Bounds on the charge gap of 2,2′-bipyrrole in the Hubbard model

The molecule is C₈H₈N₂, with the SMILES c1c[nH]c(-c2ccc[nH]2)c1. Its 10 heavy atoms, numbered in that order, have one π orbital each, and the 11 bonds are 1–2–…–9, 1–10, 4–10 and 5–9. The Hamiltonian is H = −t Σ hᵢⱼ + Σ εᵢnᵢ + U Σ nᵢ↑nᵢ↓, where hᵢⱼ = Σσ (c†ᵢσ cⱼσ + h.c.) hops along a bond. Here t = 1 and U = 1.5, so energies are in units of t. The site energy εᵢ is −2.25 on nitrogens 3 and 9, and 0 elsewhere.

E(N) is the lowest energy of this finite lattice model with N π electrons and any spin. We bound Δ = E(13) + E(11) − 2E(12), the model's ionization energy less its electron affinity.

Bounds are rounded outwards (lower ones down, upper ones up). Differences and percentages come from the printed numbers.

The Hückel levels are −3.1889, −2.9497, −1.3797, −1.2748, −1, −0.3277, 0.7710, 1.3534, 1.5476 and 1.9488, so 12 free electrons close a shell below a gap of 1.0987. Atom by atom, the frontier orbitals are (0.21, 0.45, −0.06, −0.33, 0.33, 0.38, −0.21, −0.45, 0.06, −0.38) at −0.3277 and (0.07, −0.42, 0.25, −0.35, −0.35, 0.37, 0.07, −0.42, 0.25, 0.37) at 0.7710.

energy | N = 11 | N = 12 | N = 13 | second difference
free electrons | −19.9139 | −20.2416 | −19.4706 | 1.0987
least interaction energy | 1.5 | 3 | 4.5 | 0
best determinant found (upper bounds) | −15.066 | −14.574 | −12.948 | 1.134
Lanczos vector (upper bounds) | −15.340 | −14.883 | −13.204 | 1.222

The Lanczos vectors have spins 1/2, 0 and 1/2. To prove Δ > 0, lower bounds on E(11) and E(13) must add up to more than 2×(−14.883) = −29.766. For each N we minimize ⟨H⟩ over moments for which ⟨A†B⟩ is a positive semidefinite matrix and ⟨A†(Σnᵢ − N)⟩ = 0, averaging over the symmetry (1↔7, 2↔8, 3↔9, 4↔5, 6↔10), and verify the dual solution in interval arithmetic. For N = 11 and 13 every multiplet has a member with total Sᶻ = ½, so that is fixed too. Rung 0 draws A and B from 1, cᵢσ, nᵢ, nᵢ↑nᵢ↓, cᵢ↑cᵢ↓ and the spins Sᵢ, and each later rung adds a family, all together with adjoints, spin-rotated images and i ↔ j.

rung | added | most moments | seconds | E(11) ≥ | E(12) ≥ | E(13) ≥ | Δ ≥ | Δ ≤
0 | – | 325 | 0.6 | −17.966 | −17.242 | −14.971 | −3.171 | 5.940
1 | nᵢ↓cᵢ↑ on the 10 atoms | 465 | 0.8 | −15.606 | −15.058 | −13.443 | 0.717 | 1.572
2 | Sᶻᵢcⱼ↑ + S⁻ᵢcⱼ↓ on the 11 bonds | 1054 | 3.9 | −15.457 | −14.957 | −13.296 | 1.013 | 1.370
3 | Sᶻᵢcₖ↑ + S⁻ᵢcₖ↓ on the 14 pairs i, k two bonds apart | 2386 | 34 | −15.401 | −14.915 | −13.259 | 1.106 | 1.286
4 | nᵢcⱼ↑ on the 11 bonds | 3694 | 108 | −15.389 | −14.909 | −13.243 | 1.134 | 1.274
5 | c†ᵢσ cⱼσ′ and cᵢσ cⱼσ′ on the 11 bonds | 4402 | 149 | −15.387 | −14.907 | −13.241 | 1.138 | 1.270

Rung 1 is the first to prove Δ > 0. By the last, 12 electrons are favoured over both 11 and 13 for every chemical potential between −14.883 + 15.387 = 0.504 and −13.241 + 14.883 = 1.642. From rung 3 on, the interaction provably widens the free gap of 1.0987. The last brackets on the three energies are 0.047, 0.024 and 0.037 wide, which makes that on Δ 0.132 wide, or 11% of the trial states' |Δ|.

Rung 3 gives these bounds when it is told less about the sector.

rung 3 with | E(11) ≥ | E(12) ≥ | E(13) ≥ | Δ ≥ | Δ ≤
no condition on Sᶻ | −15.435 | −14.915 | −13.286 | 1.045 | 1.286
only ⟨Σnᵢ⟩ = N | −15.435 | −14.915 | −13.286 | 1.045 | 1.286

These are some of the last rung's uncertified moments, with the symmetry-averaged trial states' in brackets.

moment | N = 11 | N = 12 | N = 13
⟨n₁⟩ | 1.033 (1.037) | 1.102 (1.103) | 1.143 (1.140)
⟨n₂⟩ | 0.889 (0.886) | 1.043 (1.042) | 1.175 (1.173)
⟨n₃⟩ | 1.671 (1.672) | 1.703 (1.703) | 1.789 (1.788)
⟨n₄⟩ | 0.925 (0.923) | 1.045 (1.044) | 1.167 (1.168)
⟨n₆⟩ | 0.981 (0.982) | 1.107 (1.108) | 1.227 (1.231)
Σ⟨nᵢ↑nᵢ↓⟩ | 2.760 (2.821) | 3.320 (3.352) | 3.951 (3.996)